Which excitation classes a density-matrix bound needs: singlet phenylcarbene (C₇H₆), (6e, 6o)

The model geometry, chosen for the singlet, is C1, with these bond lengths in Å: C1–C2 1.39; C2–C3 1.42; C2–C7 1.42; C3–C4 1.37; C4–C5 1.39; C5–C6 1.39; C6–C7 1.38; C1–H1 1.09; C3–H2 1.08; C4–H3 1.08; C5–H4 1.08; C6–H5 1.08; C7–H6 1.08. Angles: C7–C2–C3 118°, C1–C2–C3 123°, C4–C3–C2 121°, C6–C7–C2 121°, H2–C3–C2 118°, H6–C7–C2 119°, H1–C1–C2 115°, H3–C4–C3 120°, H5–C6–C7 120°, H4–C5–C4 120°. Dihedrals: C7–C2–C3–C4 0°, C1–C2–C3–C4 165°, C6–C7–C2–C3 5°, C5–C4–C3–C2 −4°, H2–C3–C2–C7 177°, H6–C7–C2–C3 180°, H1–C1–C2–C3 151°, H3–C4–C3–C2 178°, H5–C6–C7–C2 177°, H4–C5–C4–C3 −178°. H is the Coulomb Hamiltonian of 6 electrons in the 6 natural orbitals of a singlet CASSCF/6-31G solution, with 21 inner orbitals kept full. This finite model is defined by its integrals in double precision, and its lower bounds say nothing about the continuum.

Orbitals (main atomic weights):
1: π(C1–C2, C2–C7); C2 2p 30%, C1 2p 28%, C7 2p 20%
2: π(C5–C6, C6–C7); C6 2p 45%, C5 2p 20%, C7 2p 16%
3: nonbonding; C1 2p 41%, C1 2s 15%, C5 2p 15%
4: nonbonding; C1 2p 55%, C5 2p 16%
5: π*(C5–C6, C6–C7); C6 2p 43%, C5 2p 20%, C7 2p 14%
6: π*(C1–C2, C2–C7); C2 2p 33%, C1 2p 29%, C7 2p 22%

The determinant Φ with occupations |222000⟩ lies at −268.3295 hartree. E is H's lowest singlet eigenvalue, in millihartree (mEh) from there, and −E will be called the correlation energy. If operators are sorted by whether each index is filled or empty in Φ, which classes tighten the lower bound?

Energy bounds are rounded outwards (lower ones down, upper ones up). The gaps and percentages that follow come from the printed numbers.

⟨H⟩ is linear in the one- and two-electron density matrices (the moments), so its minimum under conditions that every state obeys is a lower bound, here certified in interval arithmetic. The minimizing moments are called the optimum. With annihilators a, occupations n = a†a and their total N, ⟨B†B⟩ ≥ 0 for any linear combination B of monomials aa (D), a†a† (Q) or a†a (G). For aaa (T1) or a†aa (T2), the three-electron terms cancel in ⟨B†B + BB†⟩ ≥ 0. The moments are spin-invariant, and obey the sum rules ⟨X(N − 6)⟩ = ⟨XS_z⟩ = 0 for X = 1 or a†a.

Full CI (175 singlet functions) gives a state Ψ with the leading weights |222000⟩ 0.831, |220200⟩ 0.079, |211110⟩ 0.021, |121101⟩ 0.021, |202020⟩ 0.013, |022002⟩ 0.0083 and occupations 1.940, 1.927, 1.783, 0.219, 0.072, 0.060. Ψ proves E ≤ −66.977 and is numerically exact, so a lower bound's gap to that is its own slack. DQG gives E ≥ −77.89 in 0.1 s, a gap of 10.913 mEh, or 16% of the correlation energy.

Write o for an annihilator on the filled orbitals 1, 2 and 3, and v for one on the empty 4, 5 and 6. The column Φ has ⟨B†B⟩, or ⟨B†B + BB†⟩, in Φ for a monomial B on distinct spin orbitals. Moments are uncertified. Barring one class of monomials from the B of DQG gives:
class | monomials | Φ | E ≥ without it | factor on the gap
oo (D) | C(6,2) = 15 | 1 | −81.08 | ×1.29
ov (D) | 6×6 = 36 | 0 | −80.36 | ×1.23
vv (D) | C(6,2) = 15 | 0 | −81.14 | ×1.30
o†o† (Q) | C(6,2) = 15 | 0 | −83.25 | ×1.49
o†v† (Q) | 6×6 = 36 | 0 | −80.03 | ×1.20
v†v† (Q) | C(6,2) = 15 | 1 | −83.23 | ×1.49
o†o (G) | 6×6 = 36 | 0 | −384 | ×29.1
o†v (G) | 6×6 = 36 | 0 | −227.4 | ×14.7
v†o (G) | 6×6 = 36 | 1 | −159.2 | ×8.45
v†v (G) | 6×6 = 36 | 0 | −386 | ×29.2

Without vv, the optimum violates D, for example on orbitals 3, 4 [nonbonding] and 5 [π*(C5–C6, C6–C7)]. Take B₁ = a₃↓a₃↑, B₂ = a₄↓a₄↑ and B₃ = a₅↓a₅↑.
rounded mean of | Ψ | optimum
B₁†B₁ = n₃↑n₃↓ | 0.868 | 0.862
B₂†B₂ = n₄↑n₄↓ | 0.085 | 0.102
B₃†B₃ = n₅↑n₅↓ | 0.018 | 0.021
B₁†B₂ = a†₃↑a†₃↓a₄↓a₄↑ | −0.268 | −0.288
B₁†B₃ = a†₃↑a†₃↓a₅↓a₅↑ | −0.015 | −0.051
B₂†B₃ = a†₄↑a†₄↓a₅↓a₅↑ | 0.007 | −0.008
For B = B₁ + 3B₂ + 2B₃, the last column gives ⟨B†B⟩ = 0.862 + 9×0.102 + 4×0.021 − 6×0.288 − 4×0.051 − 12×0.008 = −0.164, against 0.121 in Ψ.

Without o†o†, the optimum violates Q, for example on orbitals 1 [π(C1–C2, C2–C7)] and 3, 4 [nonbonding]. Take B₁ = a†₄↑a†₄↓, B₂ = a†₃↑a†₃↓ and B₃ = a†₁↑a†₁↓.
rounded mean of | Ψ | optimum
B₁†B₁ = (1−n₄↑)(1−n₄↓) = 1 − n₄↑ − n₄↓ + n₄↑n₄↓ | 0.867 | 0.836
B₂†B₂ = (1−n₃↑)(1−n₃↓) = 1 − n₃↑ − n₃↓ + n₃↑n₃↓ | 0.085 | 0.094
B₃†B₃ = (1−n₁↑)(1−n₁↓) = 1 − n₁↑ − n₁↓ + n₁↑n₁↓ | 0.013 | 0.036
B₁†B₂ = a₄↓a₄↑a†₃↑a†₃↓ = a†₃↑a†₃↓a₄↓a₄↑ | −0.268 | −0.295
B₁†B₃ = a₄↓a₄↑a†₁↑a†₁↓ = a†₁↑a†₁↓a₄↓a₄↑ | −0.015 | −0.068
B₂†B₃ = a₃↓a₃↑a†₁↑a†₁↓ = a†₁↑a†₁↓a₃↓a₃↑ | 0.006 | −0.024
For B = B₁ + 2B₂ + B₃, the last column gives ⟨B†B⟩ = 0.836 + 4×0.094 + 0.036 − 4×0.295 − 2×0.068 − 4×0.024 = −0.164, against 0.142 in Ψ.

Without v†v, the optimum violates G, for example on orbitals 3, 4 [nonbonding] and 5 [π*(C5–C6, C6–C7)]. Take B₁ = a†₄↑a₅↓ and B₂ = a†₃↑a₅↓.
rounded mean of | Ψ | optimum
B₁†B₁ = (1−n₄↑)n₅↓ = n₅↓ − n₄↑n₅↓ | 0.023 | 0.162
B₂†B₂ = (1−n₃↑)n₅↓ = n₅↓ − n₃↑n₅↓ | 0.005 | 0.055
B₁†B₂ = −n₅↓a†₃↑a₄↑ | 0.000 | 0.129
In the last column the cross term's size exceeds the Cauchy–Schwarz limit √(0.162×0.055) = 0.094. For B = B₁ − B₂, ⟨B†B⟩ = 0.162 + 0.055 − 2×0.129 = −0.041, against 0.028 in Ψ.

Now add one three-index class to DQG. An eigenvalue is the least value of a condition's mean square over B with coefficients of norm 1, here at the DQG optimum (– if above −10⁻⁵).
class | monomials | Φ | eigenvalue | E ≥ | gap closed
ooo (T1) | C(6,3) = 20 | 1 | – | −77.89 | 0%
oov (T1) | C(6,2)×6 = 90 | 0 | −0.014 | −74.18 | 34%
ovv (T1) | 6×C(6,2) = 90 | 0 | −0.013 | −74.46 | 31%
vvv (T1) | C(6,3) = 20 | 1 | – | −77.89 | 0%
o†oo (T2) | 6×C(6,2) = 90 | 0 | −0.0046 | −77.86 | 0.3%
o†ov (T2) | 6×6×6 = 216 | 0 | −0.014 | −75.24 | 24%
o†vv (T2) | 6×C(6,2) = 90 | 1 | – | −77.89 | 0%
v†oo (T2) | 6×C(6,2) = 90 | 1 | – | −77.89 | 0%
v†ov (T2) | 6×6×6 = 216 | 0 | −0.014 | −75.16 | 25%
v†vv (T2) | 6×C(6,2) = 90 | 0 | −0.0093 | −77.74 | 1.4%

Within oov, the DQG optimum violates T1, for example on orbitals 1 [π(C1–C2, C2–C7)], 2 [π(C5–C6, C6–C7)], 3, 4 [nonbonding], 5 [π*(C5–C6, C6–C7)] and 6 [π*(C1–C2, C2–C7)]. Take B₁ = a₆↑a₃↑a₂↑, B₂ = a₄↑a₃↑a₁↑ and B₃ = a₅↑a₃↑a₂↑ (braces are anticommutators).
rounded mean of | Ψ | DQG
{B₁†, B₁} = n₂↑n₃↑n₆↑ + (1−n₂↑)(1−n₃↑)(1−n₆↑) = 1 − n₂↑ − n₃↑ − n₆↑ + n₂↑n₃↑ + n₂↑n₆↑ + n₃↑n₆↑ | 0.0158 | 0.0110
{B₂†, B₂} = n₁↑n₃↑n₄↑ + (1−n₁↑)(1−n₃↑)(1−n₄↑) | 0.0090 | 0.0104
{B₃†, B₃} = n₂↑n₃↑n₅↑ + (1−n₂↑)(1−n₃↑)(1−n₅↑) | 0.0048 | 0.0047
{B₁†, B₂} = [n₃↑ + (1−n₃↑)]a†₂↑a†₆↑a₄↑a₁↑ = a†₂↑a†₆↑a₄↑a₁↑ | 0.0033 | 0.0074
{B₁†, B₃} = [n₂↑n₃↑ − (1−n₂↑)(1−n₃↑)]a†₆↑a₅↑ = −(1 − n₂↑ − n₃↑)a†₆↑a₅↑ | −0.0025 | −0.0055
{B₂†, B₃} = [n₃↑ + (1−n₃↑)]a†₁↑a†₄↑a₅↑a₂↑ = a†₁↑a†₄↑a₅↑a₂↑ | 0.0009 | 0.0060
For B = B₁ − B₂ + B₃, the last column gives ⟨B†B + BB†⟩ = 0.0110 + 0.0104 + 0.0047 − 2×0.0074 − 2×0.0055 − 2×0.0060 = −0.0117, against 0.0162 in Ψ. Alone, this 3×3 block gives E ≥ −77.77, closing 1.1% of the gap.

Two classes in the same B also bring their cross terms. The best six of the 21 pairs within T1 or T2:
pair | their separate shares | E ≥ | gap closed
oov with ovv | 34% and 31% | −70.58 | 67%
o†ov with v†ov | 24% and 25% | −72.34 | 51%
o†oo with v†ov | 0.3% and 25% | −73.03 | 45%
o†ov with v†vv | 24% and 1.4% | −73.07 | 44%
oov with vvv | 34% and 0% | −73.25 | 43%
ooo with ovv | 0% and 31% | −73.62 | 39%

Across oov and ovv, the DQG optimum violates T1, for example on orbitals 1 [π(C1–C2, C2–C7)], 2 [π(C5–C6, C6–C7)], 3 [nonbonding], 5 [π*(C5–C6, C6–C7)] and 6 [π*(C1–C2, C2–C7)]. Take B₁ = a₆↓a₃↑a₁↑, B₂ = a₆↓a₅↑a₁↑ and B₃ = a₆↓a₂↑a₁↑.
rounded mean of | Ψ | DQG
{B₁†, B₁} = n₁↑n₃↑n₆↓ + (1−n₁↑)(1−n₃↑)(1−n₆↓) = 1 − n₁↑ − n₃↑ − n₆↓ + n₁↑n₃↑ + n₁↑n₆↓ + n₃↑n₆↓ | 0.00904 | 0.01001
{B₂†, B₂} = n₁↑n₅↑n₆↓ + (1−n₁↑)(1−n₅↑)(1−n₆↓) | 0.00818 | 0.00376
{B₃†, B₃} = n₁↑n₂↑n₆↓ + (1−n₁↑)(1−n₂↑)(1−n₆↓) | 0.00683 | 0.00330
{B₁†, B₂} = [n₁↑n₆↓ − (1−n₁↑)(1−n₆↓)]a†₃↑a₅↑ = −(1 − n₁↑ − n₆↓)a†₃↑a₅↑ | 0.00056 | 0.00272
{B₁†, B₃} = [n₁↑n₆↓ − (1−n₁↑)(1−n₆↓)]a†₃↑a₂↑ = −(1 − n₁↑ − n₆↓)a†₃↑a₂↑ | −0.00236 | −0.00557
{B₂†, B₃} = [n₁↑n₆↓ − (1−n₁↑)(1−n₆↓)]a†₅↑a₂↑ = −(1 − n₁↑ − n₆↓)a†₅↑a₂↑ | −0.00003 | 0.00027
For B = B₁ − B₂ + 2B₃, the last column gives ⟨B†B + BB†⟩ = 0.01001 + 0.00376 + 4×0.00330 − 2×0.00272 − 4×0.00557 − 4×0.00027 = −0.00183, against 0.03410 in Ψ. Alone, this 3×3 block gains next to nothing.

Across o†ov and v†ov, the DQG optimum violates T2, for example on orbitals 2 [π(C5–C6, C6–C7)], 3 [nonbonding] and 5 [π*(C5–C6, C6–C7)]. Take B₁ = a†₃↓a₅↑a₃↑, B₂ = a†₃↓a₅↑a₂↑ and B₃ = a†₅↓a₅↑a₃↑.
rounded mean of | Ψ | DQG
{B₁†, B₁} = n₃↑(1−n₃↓)n₅↑ + (1−n₃↑)n₃↓(1−n₅↑) = n₃↓ − n₃↑n₃↓ + n₃↑n₅↑ − n₃↓n₅↑ | 0.0143 | 0.0068
{B₂†, B₂} = n₂↑(1−n₃↓)n₅↑ + (1−n₂↑)n₃↓(1−n₅↑) | 0.0066 | 0.0054
{B₃†, B₃} = n₃↑n₅↑(1−n₅↓) + (1−n₃↑)(1−n₅↑)n₅↓ | 0.0087 | 0.0038
{B₁†, B₂} = [(1−n₃↓)n₅↑ − n₃↓(1−n₅↑)]a†₃↑a₂↑ = −(n₃↓ − n₅↑)a†₃↑a₂↑ | 0.0017 | 0.0060
{B₁†, B₃} = −[n₃↑n₅↑ − (1−n₃↑)(1−n₅↑)]a†₅↓a₃↓ = (1 − n₃↑ − n₅↑)a†₅↓a₃↓ | 0.0011 | 0.0023
{B₂†, B₃} = −[n₅↑ + (1−n₅↑)]a†₂↑a†₅↓a₃↓a₃↑ = −a†₂↑a†₅↓a₃↓a₃↑ | −0.0001 | 0.0000
For B = 2B₁ − 2B₂ − B₃, the last column gives ⟨B†B + BB†⟩ = 4×0.0068 + 4×0.0054 + 0.0038 − 8×0.0060 − 4×0.0023 + 4×0.0000 = −0.0046, against 0.0739 in Ψ. Alone, this 3×3 block gains next to nothing.

From the best pair, classes are added according to the eigenvalue that they expose at the last optimum.
added | eigenvalue | spin-adapted operators | E ≥ | gap over −E | DQG gap closed | seconds
oov, ovv | −0.016 | 72 | −70.58 | 5.4% | 67% | 0.2
ooo | −0.0055 | 81 | −69.54 | 3.8% | 77% | 0.2
vvv | −0.0029 | 90 | −68.770 | 2.7% | 84% | 0.2
o†vv, v†ov | −0.00025 | 207 | −68.764 | 2.7% | 84% | 0.3
o†oo | −0.00086 | 243 | −68.661 | 2.5% | 85% | 0.3
o†ov | −0.0010 | 324 | −68.316 | 2.0% | 88% | 0.7
v†vv | −0.00098 | 360 | −67.871 | 1.3% | 92% | 1
v†oo | −0.00057 | 396 | −67.325 | 0.52% | 97% | 1.2

With 18% of the operators, oov and ovv bring 69% of what all of T1 and T2 bring.